Glauber dynamics of a lattice gas on the stack of honeycomb layers

Every site of the stack of honeycomb layers (each site has 3 in-plane bonds and 2 interlayer bonds) has a particle (●) or none (○). A configuration's weight has a factor 0 per in-plane bond with both ends occupied, 1/2 per interlayer bond with both ends occupied and 1/4 per particle. At rate 1 each site is redrawn given the rest. Bound the generator's least nonzero decay rate Δ, for all large periodic systems whose sides are multiples of 6 cells.

All bounds and ranges are rounded outwards (lower limits down, upper ones up). The percentage width comes from the printed bounds.

Dobrushin's bound. A one-site difference between two coupled copies heals at rate 1. It spreads to a neighbour no faster than its influence, the total variation by which it changes that neighbour's law. So Δ ≥ 1 − Σ influence. Throughout, outside neighbours are treated as independent, even if shared or adjacent, which only adds cases. A site's law, as one neighbour (the partner) changes, with one row for each value of its odds:
other neighbours | odds ●:○ without the partner | P(●) if the partner is ●, ○ | influence
in-plane bond:
in-plane ●●, interlayer ●● | 0:1 | 0, 0 | 0
in-plane ○○, interlayer ●● | 1:16 | 0, 1/17 | 1/17
in-plane ○○, interlayer ●○ | 1:8 | 0, 1/9 | 1/9
in-plane ○○, interlayer ○○ | 1:4 | 0, 1/5 | 1/5
interlayer bond:
in-plane ●●●, interlayer ● | 0:1 | 0, 0 | 0
in-plane ○○○, interlayer ● | 1:8 | 1/17, 1/9 | 8/153
in-plane ○○○, interlayer ○ | 1:4 | 1/9, 1/5 | 4/45
Here 1 − (3·1/5 + 2·4/45) gives Δ ≥ 2/9.

Pairs. Minus the generator is a sum H of projectors hₓ = 1 − (conditional average over site x), which commute unless adjacent, so H² ≥ H + Σ{h,h′} over bonds. Also {h,h′} ≥ −c(h + h′), with c the two sites' maximal correlation given the rest. The largest distinct values:
bond | their odds without each other | joint weights | c²
in-plane | 1:4, 1:4 | [[0,1], [1,4]] | 1²/(1·5·1·5) = 1/25
interlayer | 1:4, 1:4 | [[1,8], [8,32]] | 32²/(9·40·9·40) = 16/2025
So the largest c on each bond equals the largest influence, and this gains nothing on Dobrushin.

The coefficient of h may depend on the other sites, which h leaves alone. An exact check shows {h,h′} + ah + a′h′ ≥ 0 with these a, listed by the site's odds without its partner, for partner ●, ○ (a dash where h vanishes):
interlayer bond: 1:8 → 0.27, 0.04; 1:4 → 0.34, 0.06
in-plane bond: 1:16 → –, 0.06; 1:8 → –, 0.12; 1:4 → –, 0.21
Over its bonds, a site's a add up to 2·0.27 + 3·0.06 = 0.72 amid in-plane ○○○, interlayer ●●; 0.04 + 0.34 + 3·0.12 = 0.74 amid in-plane ○○○, interlayer ●○; 2·0.06 + 3·0.21 = 0.75 amid in-plane ○○○, interlayer ○○. The largest possible sum is 0.75, so Δ ≥ 0.25.

Clusters. A semidefinite program shares the products in H² among the bonds and the connected sets of k sites, so that each set's Σb{h,h′} + Σah is ≥ 0 for every boundary. Then Δ ≥ 1 − Σa, summed over the sets that contain a site.
k | shapes | boundary cases | Δ ≥ (each a constant) | Δ ≥ (each a depends on the neighbours) | unknowns in the latter | seconds
2 | 2 | 14 | 0.222 | 0.291 | 7 | 0.03
3 | 3 | 99 | 0.297 | 0.350 | 38 | 0.1
4 | 10 | 726 | 0.360 | 0.401 | 137 | 2
Without the positive products of non-neighbours, k = 4 gives 0.318.

Upper bound. Δ ≤ ⟨H²⟩/⟨H⟩ for any test function. Take Σεₓuₓ, with u = 1, 0 on ●, ○ and ε alternating in sign. With dₓ = hₓuₓ, the ratio is 1 + 2Σ_bonds Re(ε*ε′)⟨dd′⟩/Σ_sites |ε|²⟨d²⟩. Each average lies between its extremes over all boundary conditions of a surrounding patch:
patch | ⟨d²⟩ | ⟨dd′⟩ in-plane | ⟨dd′⟩ interlayer | Δ ≤
10 sites (0.03 s) | 0.076 to 0.161 | 0.0093 to 0.0267 | 0.0037 to 0.0133 | 0.781
14 sites (0.07 s) | 0.076 to 0.139 | 0.0093 to 0.0253 | 0.0037 to 0.013 | 0.747
20 sites (2 s) | 0.076 to 0.109 | 0.0093 to 0.0217 | 0.0037 to 0.0101 | 0.677
Per cell, the last is 1 + (−6·0.0093 − 4·0.0037)/(2·0.109). So 0.401 ≤ Δ ≤ 0.677, a width of 41% of the upper bound.